Ground state of 7 particles with the Coulomb repulsion 1/r on an open cylinder

7 identical classical particles lie on the cylinder ρ = 1, 0 ≤ z ≤ 8 (ρ is the distance from the z axis). Each of the 21 pairs adds v = 1/r, with r the straight-line distance. Enclose the lowest energy E₀ over all configurations.

Bounds are rounded outwards (lower ones down, upper ones up). Gaps come from the printed bounds, and shares of the gap are rounded so that they add up.

The tangent in r² at r = 6.3 gives v ≥ 0.23809 − 0.0019997r² (rounded outwards). All points lie in a ball of squared radius 17, so Σ_pairs r² ≤ 833, and E₀ ≥ 3.33. A regular 7-gon at ρ = 1 has the distances 0.868, 1.564, 1.95. Unrounded, they give v = 1.15, 0.640, 0.513, so E₀ ≤ 16.2.

The best of 600 numerical descents (point group C2v), with its particles grouped by place on the meridian, and with distances and energies from the unrounded positions:
particles | ρ | z | azimuths φ (°) | nearest r | Σv within
2 | 1 | 0 | 0 162 | 1.974 | 0.50652
1 | 1 | 2.228 | 261 | 2.672 | 0
1 | 1 | 4 | 81 | 2.672 | 0
1 | 1 | 5.772 | 261 | 2.672 | 0
2 | 1 | 8 | 0 162 | 1.974 | 0.50652
Pairs between rows add 0.74114 (1 with 2), 0.47565 (1 with 3), 0.33501 (1 with 4), 0.49272 (1 with 5), 0.37421 (2 with 3), 0.28211 (2 with 4), 0.33501 (2 with 5), 0.37421 (3 with 4), 0.47565 (3 with 5), 0.74114 (4 with 5). The total, verified and rounded up, gives E₀ ≤ 5.6399.

Let K(x, x′) = Σ_m K_m(s, s′) cos m(φ − φ′), s being the place on the meridian. If each K_m is a positive semidefinite form in a few functions of s, then Σ_ij K, with i = j included, is a sum of squares. Subtracting it and sharing the one-body terms among the pairs gives E₀ ≥ 21 min [v − 2K(x, x′) + W(x) + W(x′)] with W = −K(x, x)/6. With functions adapted to the trial configuration above, a semidefinite program picks K at sampled positions, and the minimum is then bounded rigorously on small cells that cover all positions. Its dual, the relaxed optimum, is a pair distribution that no configuration need have. The table gives its (uncertified) particle count and mean z in zones cut midway between the rows above. Gaps are relative to 7a|v′(a)| = 3.55, with a = 1.97 the median nearest distance.
functions for m = 0, 1, … | relaxed optimum | lower bound | gap | seconds
4 1 | 2.45 at ≈0, 1.05 at 2.41, 0.02 at 4, 1.04 at 5.61, 2.44 at 8 | 4.840 | 23% | 7.2
5 3 | 2.47 at ≈0, 0.51 at 2.69, 1.04 at 4, 0.51 at 5.31, 2.47 at 8 | 5.492 | 4.2% | 6.3
7 5 2 | 2.25 at ≈0, 0.96 at 2.68, 0.58 at 4, 0.96 at 5.32, 2.25 at 8 | 5.6075 | 0.91% | 7.1
10 8 6 2 | 2.26 at ≈0, 1.05 at 2.8, 0.38 at 4.01, 1.05 at 5.2, 2.26 at 8 | 5.6169 | 0.65% | 7.7
13 11 10 8 5 | 2.26 at ≈0, 1.08 at 2.82, 0.32 at 4.01, 1.08 at 5.18, 2.26 at 8 | 5.6192 | 0.58% | 8.9

Of the best kernel's gap of 0.0207 (with shares from unrounded values), 48% is the trial's Σ_ij K, led by m = 0 (22%) and m = 4 (22%). Passing from sampled positions to whole cells loses 2%, and the rest is pairs above the minimum.

The number n of particles with 1 < z < 7 is 3 in the trial and 2.48 in the best kernel's relaxed optimum. Once n is fixed, pairs with two, one or no particles there can have separate minima. For n = 3 a new kernel gives 3 × 0.2853009 + 12 × 0.2726433 + 6 × 0.251814 ≥ 5.6385. One more kernel is made for n = 0 to 2 together and one for n = 4 to 7 together (25 s in all), and each n takes the best bound from any kernel, the earlier ones included:
n | E, at least
0 | 5.8423
1 | 5.7926
2 | 5.6393
3 | 5.6385
4 | 5.7743
5 | 5.9101
6 to 7 | 6.0027
Bounds above 5.6399 rule out all but n = 2 and 3 for a ground state. In all, 5.6385 ≤ E₀ ≤ 5.6399, a gap of 0.039% against the tangent's 65%.